The curvature of the energy in N for the spin-1/2 XXZ model on a triangular prism

The bonds ⟨ij⟩ are 1–2, 1–3, 1–4, 2–3, 2–5, 3–6, 4–5, 4–6, 5–6. H = Σ J [Δ SᵢᶻSⱼᶻ − SᵢˣSⱼˣ − SᵢʸSⱼʸ], in the sector whose total Sᶻ is N below its maximum. With E(N) the lowest eigenvalue, is G = E(N + 1) + E(N − 1) − 2E(N) positive?
  (a) N = 2; J = 4; Δ = −1/2
  (b) N = 2; J = 4; Δ = 2
  (c) N = 2; J = 4; Δ = 1/2

Bounds are rounded outwards (lower ones down, upper ones up). Percentages come from the rounded numbers as printed.

(a) Take N = 1. No off-diagonal element is positive, so by Perron–Frobenius some ground state is nonnegative and has every symmetry. Up to the site permutations (1 5 3 4 2 6) and (1 2)(4 5), the amplitudes (with their weights) are ψ₁ on ↓↑↑↑↑↑ (6). The weight w counts the configurations that share an amplitude. H is symmetric for the squared norm Σ wψ², and ⟨H⟩ = Σ wψ(Hψ)/Σ wψ². On the amplitudes, H acts as
  (Hψ)₁ = −(15/2)ψ₁
So E(1) = −15/2.

Take N = 2. The amplitudes (with their weights) are ψ₁ on ↓↓↑↑↑↑ (6), ψ₂ on ↓↑↑↓↑↑ (3), ψ₃ on ↓↑↑↑↓↑ (6). Now
  (Hψ)₁ = −(9/2)ψ₁ − 4ψ₃
  (Hψ)₂ = −(1/2)ψ₂ − 8ψ₃
  (Hψ)₃ = −4ψ₁ − 4ψ₂ − (5/2)ψ₃
For any positive ψ, the lowest level is a weighted average of the entry-by-entry ratios Hψ/ψ, as the overlap of ψ with that nonnegative ground state shows. So the least ratio is a lower bound (Barta), while ⟨H⟩ is an upper bound. ψ = (33, 36, 40) gives Hψ = (−617/2, −338, −376), with ratios of about −9.35, −9.39, −9.4. The least gives E(2) ≥ −47/5 = −9.4, and ⟨H⟩ = (−61083 − 36504 − 90240)/(6534 + 3888 + 9600) ≤ −9.3810.

Take N = 3. The amplitudes (with their weights) are ψ₁ on ↓↓↓↑↑↑ (2), ψ₂ on ↓↓↑↓↑↑ (12), ψ₃ on ↓↓↑↑↑↓ (6). Now
  (Hψ)₁ = −(3/2)ψ₁ − 6ψ₃
  (Hψ)₂ = −(11/2)ψ₂ − 4ψ₃
  (Hψ)₃ = −2ψ₁ − 8ψ₂ − (3/2)ψ₃
ψ = (25, 31, 35) gives Hψ = (−495/2, −621/2, −701/2), with ratios of about −9.9, −10.02, −10.01. The least gives E(3) ≥ −621/62 ≥ −10.0162, and ⟨H⟩ = (−12375 − 115506 − 73605)/(1250 + 11532 + 7350) ≤ −10.0082.

Hence G ≥ −10.0162 − 7.5 − 2·(−9.381) = 1.2458 and G ≤ −10.0082 − 7.5 − 2·(−9.4) = 1.2918, a range of 3.7% of the uncertified numerical value 1.254. So G > 0, and at any chemical potential μ strictly between −1.881 and −0.6352, E − μN is lower at N = 2 than at 1 or 3.

(b) Take N = 1. Up to the site permutations (1 5 3 4 2 6) and (1 2)(4 5), the amplitudes (with their weights) are ψ₁ on ↓↑↑↑↑↑ (6). Now
  (Hψ)₁ = 0
So E(1) = 0.

Take N = 2. The amplitudes (with their weights) are ψ₁ on ↓↓↑↑↑↑ (6), ψ₂ on ↓↑↑↓↑↑ (3), ψ₃ on ↓↑↑↑↓↑ (6). Now
  (Hψ)₁ = −2ψ₁ − 4ψ₃
  (Hψ)₂ = 2ψ₂ − 8ψ₃
  (Hψ)₃ = −4ψ₁ − 4ψ₂ − 10ψ₃
ψ = (8, 12, 23) gives Hψ = (−108, −160, −310), with ratios of about −13.5, −13.33, −13.48. The least gives E(2) ≥ −27/2 = −13.5, and ⟨H⟩ = (−5184 − 5760 − 42780)/(384 + 432 + 3174) = −8954/665 ≤ −13.4646.

Take N = 3. The amplitudes (with their weights) are ψ₁ on ↓↓↓↑↑↑ (2), ψ₂ on ↓↓↑↓↑↑ (12), ψ₃ on ↓↓↑↑↑↓ (6). Now
  (Hψ)₁ = 6ψ₁ − 6ψ₃
  (Hψ)₂ = −8ψ₂ − 4ψ₃
  (Hψ)₃ = −2ψ₁ − 8ψ₂ − 14ψ₃
ψ = (10, 16, 39) gives Hψ = (−174, −284, −694), with ratios of about −17.4, −17.75, −17.79. The least gives E(3) ≥ −694/39 ≥ −17.7949, and ⟨H⟩ = (−3480 − 54528 − 162396)/(200 + 3072 + 9126) ≤ −17.7773.

Hence G ≥ −17.7949 − 2·(−13.4646) = 9.1343 and G ≤ −17.7773 − 2·(−13.5) = 9.2227, a range of 0.97% of the numerical value 9.152. So G > 0, and at any chemical potential μ strictly between −13.4646 and −4.3303, E − μN is lower at N = 2 than at 1 or 3.

(c) Take N = 1. Up to the site permutations (1 5 3 4 2 6) and (1 2)(4 5), the amplitudes (with their weights) are ψ₁ on ↓↑↑↑↑↑ (6). Now
  (Hψ)₁ = −(9/2)ψ₁
So E(1) = −9/2.

Take N = 2. The amplitudes (with their weights) are ψ₁ on ↓↓↑↑↑↑ (6), ψ₂ on ↓↑↑↓↑↑ (3), ψ₃ on ↓↑↑↑↓↑ (6). Now
  (Hψ)₁ = −(7/2)ψ₁ − 4ψ₃
  (Hψ)₂ = (1/2)ψ₂ − 8ψ₃
  (Hψ)₃ = −4ψ₁ − 4ψ₂ − (11/2)ψ₃
ψ = (18, 23, 32) gives Hψ = (−191, −489/2, −340), with ratios of about −10.61, −10.63, −10.625. The least gives E(2) ≥ −489/46 ≥ −10.6305, and ⟨H⟩ = (−20628 − 33741/2 − 65280)/(1944 + 1587 + 6144) ≤ −10.6231.

Take N = 3. The amplitudes (with their weights) are ψ₁ on ↓↓↓↑↑↑ (2), ψ₂ on ↓↓↑↓↑↑ (12), ψ₃ on ↓↓↑↑↑↓ (6). Now
  (Hψ)₁ = (3/2)ψ₁ − 6ψ₃
  (Hψ)₂ = −(13/2)ψ₂ − 4ψ₃
  (Hψ)₃ = −2ψ₁ − 8ψ₂ − (13/2)ψ₃
ψ = (15, 23, 35) gives Hψ = (−375/2, −579/2, −883/2), with ratios of about −12.5, −12.59, −12.61. The least gives E(3) ≥ −883/70 ≥ −12.6143, and ⟨H⟩ = (−5625 − 79902 − 92715)/(450 + 6348 + 7350) ≤ −12.5983.

Hence G ≥ −12.6143 − 4.5 − 2·(−10.6231) = 4.1319 and G ≤ −12.5983 − 4.5 − 2·(−10.6305) = 4.1627, a range of 0.74% of the numerical value 4.148. So G > 0, and at any chemical potential μ strictly between −6.1231 and −1.9912, E − μN is lower at N = 2 than at 1 or 3.